Free energy of the hard-core lattice gas on the medial martini lattice with two types of bond

The infinite medial martini lattice has sites A to F in each cell (x,y). With a bare letter meaning cell 0, the bonds of type 1 are the translates of A–B, A–C, B–C, B–D, B–E, C–D, C–F, D–E and D–F; those of type 2 are the translates of A–E(1,−1), A–F(0,−1) and E–F(−1,0). Each site holds n = 0 or 1 particles. The Boltzmann weight has a factor (1 − nᵢnⱼ) for each bond of type 1, 4^(nᵢnⱼ) for each bond of type 2 and (1/2)^nᵢ for each site. Z sums these weights on a box of N sites with free boundaries. Bound p = lim (ln Z)/N, which is −βf per site.

Bounds are rounded outwards (lower ones down, upper ones up). Gaps and percentages come from the printed numbers.

Give the states 0, 1 independent probabilities (1/6, 5/6) on A, E and F; (1, 0) on B, C and D, which breaks no exclusion. By Gibbs–Bogoliubov, p is at least any state's entropy plus its mean log weight, here 0.2253 + (25/72) ln 4 + (5/12) ln(1/2), so p ≥ 0.4178.

Order the sites by y, then x, then letter, and write the weight as a product of one factor W per site, which depends on that site and on a few earlier ones, its shield. Summing over the last site turns its W into a number R(shield), and so on backwards, so each site multiplies Z by between min R and max R. Moving a positive factor from some sites in one W to their translates in another leaves p unchanged, and can make R more even. Each site is numbered 0, and its shield 1, 2, … is the first k of its list, but always includes those before the semicolon, with which it interacts.
A: E(1,−1), F(0,−1); F(−1,0), E(2,−1), F(1,−1), E(3,−1), F(2,−1), E(−1,0), F(−2,0)
B: A; F(−1,0), E(2,−1), F(1,−1), E(−1,0), F(−2,0), E(3,−1), F(2,−1), E(−2,0)
C: B, A; F(−1,0), E(2,−1), F(1,−1), E(3,−1), F(2,−1), E(−1,0), F(−2,0)
D: C, B; F(−1,0), E(2,−1), F(1,−1), E(3,−1), F(2,−1), E(−1,0), F(−2,0)
E: D, B, F(−1,0); E(−1,0), F(−2,0), C, E(−2,0), F(−3,0), E(2,−1)
F: D, C; E(2,−1), F(1,−1), E(3,−1), F(2,−1), E, F(−1,0), E(4,−1)
States that break an exclusion within the shield cannot occur, and are left out.

With nothing moved, only the sites that interact with site 0 matter.
A: W = 4^(n₀n₁ + n₀n₂) · (1/2)^n₀, so R(00) = 1 + 1/2 = 3/2, R(01) = R(10) = 1 + 2 = 3, R(11) = 1 + 8 = 9.
B: W = (1 − n₀n₁) · (1/2)^n₀, so R(0) = 1 + 1/2 = 3/2, R(1) = 1.
C: With the exclusion already obeyed on 1–2, W = (1 − n₀n₁)(1 − n₀n₂) · (1/2)^n₀, so R(00) = 1 + 1/2 = 3/2, R(01) = R(10) = 1.
D: With the exclusion already obeyed on 1–2, W = (1 − n₀n₁)(1 − n₀n₂) · (1/2)^n₀, so R(00) = 1 + 1/2 = 3/2, R(01) = R(10) = 1.
E: With the exclusion already obeyed on 1–2, W = (1 − n₀n₁)(1 − n₀n₂) · 4^(n₀n₃) · (1/2)^n₀, so R(000) = 1 + 1/2 = 3/2, R(001) = 1 + 2 = 3, and otherwise R = 1.
F: With the exclusion already obeyed on 1–2, W = (1 − n₀n₁)(1 − n₀n₂) · (1/2)^n₀, so R(00) = 1 + 1/2 = 3/2, R(01) = R(10) = 1.
Hence 3/2 × 1 × 1 × 1 × 1 × 1 ≤ e^(6p) ≤ 9 × 3/2 × 3/2 × 3/2 × 3 × 3/2, and 0.067 ≤ p ≤ 0.820.

At k = 1, move factors from 1 of A to 0 of E; 2 of A to 0 of F; 1 of B to 0 of A; 2 of C to 0 of A; 1 of C to 0 of B; 2 of E to 0 of B; 1 of E to 0 of D; 3 of E to 0 of F; 2 of F to 0 of C and 1 of F to 0 of D.
A: W = 4^(n₀n₁ + n₀n₂) · (1/2)^n₀ · (4/9)^(n₁ + n₂) · (8/9)^n₀ · (11/13)^n₀, so R(00) = 1 + 0.376 = 1.376, R(01) = R(10) = 0.444 + 0.669 = 1.113, R(11) = 0.1975 + 1.1886 ≈ 1.386.
B: W = (1 − n₀n₁) · (1/2)^n₀ · (9/8)^n₁ · (11/13)^n₀ · (5/17)^n₀, so R(0) = 1 + 55/442 = 497/442, R(1) = 9/8.
C: With the exclusion already obeyed on 1–2, W = (1 − n₀n₁)(1 − n₀n₂) · (1/2)^n₀ · (13/11)^(n₁ + n₂) · (5/14)^n₀, so R(00) = 1 + 5/28 = 33/28, R(01) = R(10) = 13/11.
D: With the exclusion already obeyed on 1–2, W = (1 − n₀n₁)(1 − n₀n₂) · (1/2)^n₀ · (5/17)^n₀ · (5/14)^n₀, so R(00) = 1 + 25/476 = 501/476, R(01) = R(10) = 1.
E: With the exclusion already obeyed on 1–2, W = (1 − n₀n₁)(1 − n₀n₂) · 4^(n₀n₃) · (1/2)^n₀ · (9/4)^n₀ · (17/5)^(n₁ + n₂) · (5/8)^n₃, so R(000) = R(011) = R(101) = 1 + 9/8 = 17/8, R(001) = 5/8 + 45/16 = 55/16, R(010) = R(100) = 17/5.
F: With the exclusion already obeyed on 1–2, W = (1 − n₀n₁)(1 − n₀n₂) · (1/2)^n₀ · (9/4)^n₀ · (8/5)^n₀ · (14/5)^(n₁ + n₂), and R = 1 + 9/5 = 14/5 always.
Hence, rounding outwards, 1.113 × 497/442 × 33/28 × 1 × 17/8 × 14/5 ≤ e^(6p) ≤ 1.387 × 9/8 × 13/11 × 501/476 × 55/16 × 14/5, and 0.362 ≤ p ≤ 0.488.

At k = 3, move factors from 1 of A to 0 of E; 2 of A to 0 of F; 2 of E to 0 of B; 1 of E to 0 of D; 3 of E to 0 of F; 2 of F to 0 of C; 1 of F to 0 of D; 1,2 of A to 0,3 of E; 2,3 of E to 0,2 of B and 1,3 of E to 0,3 of D.
A: W = 4^(n₀n₁ + n₀n₂) · (1/2)^(n₀ + n₁ + n₂) · (2/3)^(n₁n₂), and R = 1 + 1/2 = 3/2 always.
B: W = (1 − n₀n₁) · (1/2)^(2n₀) · (2/7)^(n₀n₂), so R(000) = R(001) = 1 + 1/4 = 5/4, R(010) = R(011) = 1 + 1/14 = 15/14, and otherwise R = 1.
C: With the exclusion already obeyed on 1–2, W = (1 − n₀n₁)(1 − n₀n₂) · (1/2)^n₀ · (2/9)^n₀, so R(000) = R(001) = 1 + 1/9 = 10/9, and otherwise R = 1.
D: With the exclusion already obeyed on 1–2, W = (1 − n₀n₁)(1 − n₀n₂) · (1/2)^(2n₀) · (2/9)^n₀ · (2/7)^(n₀n₃), so R(000) = 1 + 1/18 = 19/18, R(001) = 1 + 1/63 = 64/63, and otherwise R = 1.
E: With the exclusion already obeyed on 1–2, W = (1 − n₀n₁)(1 − n₀n₂) · 4^(n₀n₃) · (1/2)^(−n₁ − n₂) · (2/7)^(−n₁n₃ − n₂n₃ + n₃) · (3/2)^(n₀n₃), and R = 2 always.
F: With the exclusion already obeyed on 1–2, W = (1 − n₀n₁)(1 − n₀n₂) · (7/2)^n₀ · (9/2)^(n₁ + n₂), and R = 1 + 7/2 = 9/2 always.
Hence 3/2 × 1 × 1 × 1 × 2 × 9/2 ≤ e^(6p) ≤ 3/2 × 5/4 × 10/9 × 19/18 × 2 × 9/2, and 0.433 ≤ p ≤ 0.498.

Next, arbitrary moved factors are optimized for each side separately, the lower one by a local search. The upper bound is then the Markov entropy decomposition, which replaces the entropy per site by that of a site given its shield. Gaps are relative to Δ ≈ 0.447, the midpoint of the best bounds.
k | shield states | p ≥ | p ≤ | gap/Δ | time
1 | 21 | 0.443 | 0.457 | 3.1% | 0.2 s
2 | 23 | 0.443 | 0.457 | 3.1% | 0.2 s
3 | 40 | 0.4465 | 0.4484 | 0.43% | 0.2 s
4 | 80 | 0.44709 | 0.44743 | 0.076% | 0.3 s
5 | 160 | 0.44715 | 0.44727 | 0.027% | 0.4 s
6 | 304 | 0.447169 | 0.447256 | 0.019% | 0.5 s
7 | 592 | 0.447185 | 0.447235 | 0.011% | 1 s
8 | 1,184 | 0.4472020 | 0.4472108 | 0.0020% | 4 s
9 | 2,368 | 0.4472039 | 0.4472076 | 0.00083% | 19 s

The Bethe approximation, 0.4440, lies 0.72% of Δ below the best lower bound. At k = 7, the upper bound is 0.820 with nothing moved, 0.4647 with one-site factors, 0.447313 with pairs, 0.447236 with triples and 0.447235 with four-site factors, as with all factors.

The local distribution that attains the k = 9 upper bound has, uncertified, ⟨nᵢnⱼ⟩ = 0.578 on type 2 and ⟨nᵢ⟩ = 0.367, against 0.694 and 0.417 in the product state. With the weight (1/2)^(nᵢ) changed to w^(nᵢ), w = 100/201 gives p ≤ 0.4453800 and w = 201/400 gives p ≤ 0.4490395. As p is convex in ln w, with slope ⟨nᵢ⟩, chords to p ≥ 0.4472039 prove 0.3656 ≤ ⟨nᵢ⟩ ≤ 0.3681, averaged over sites.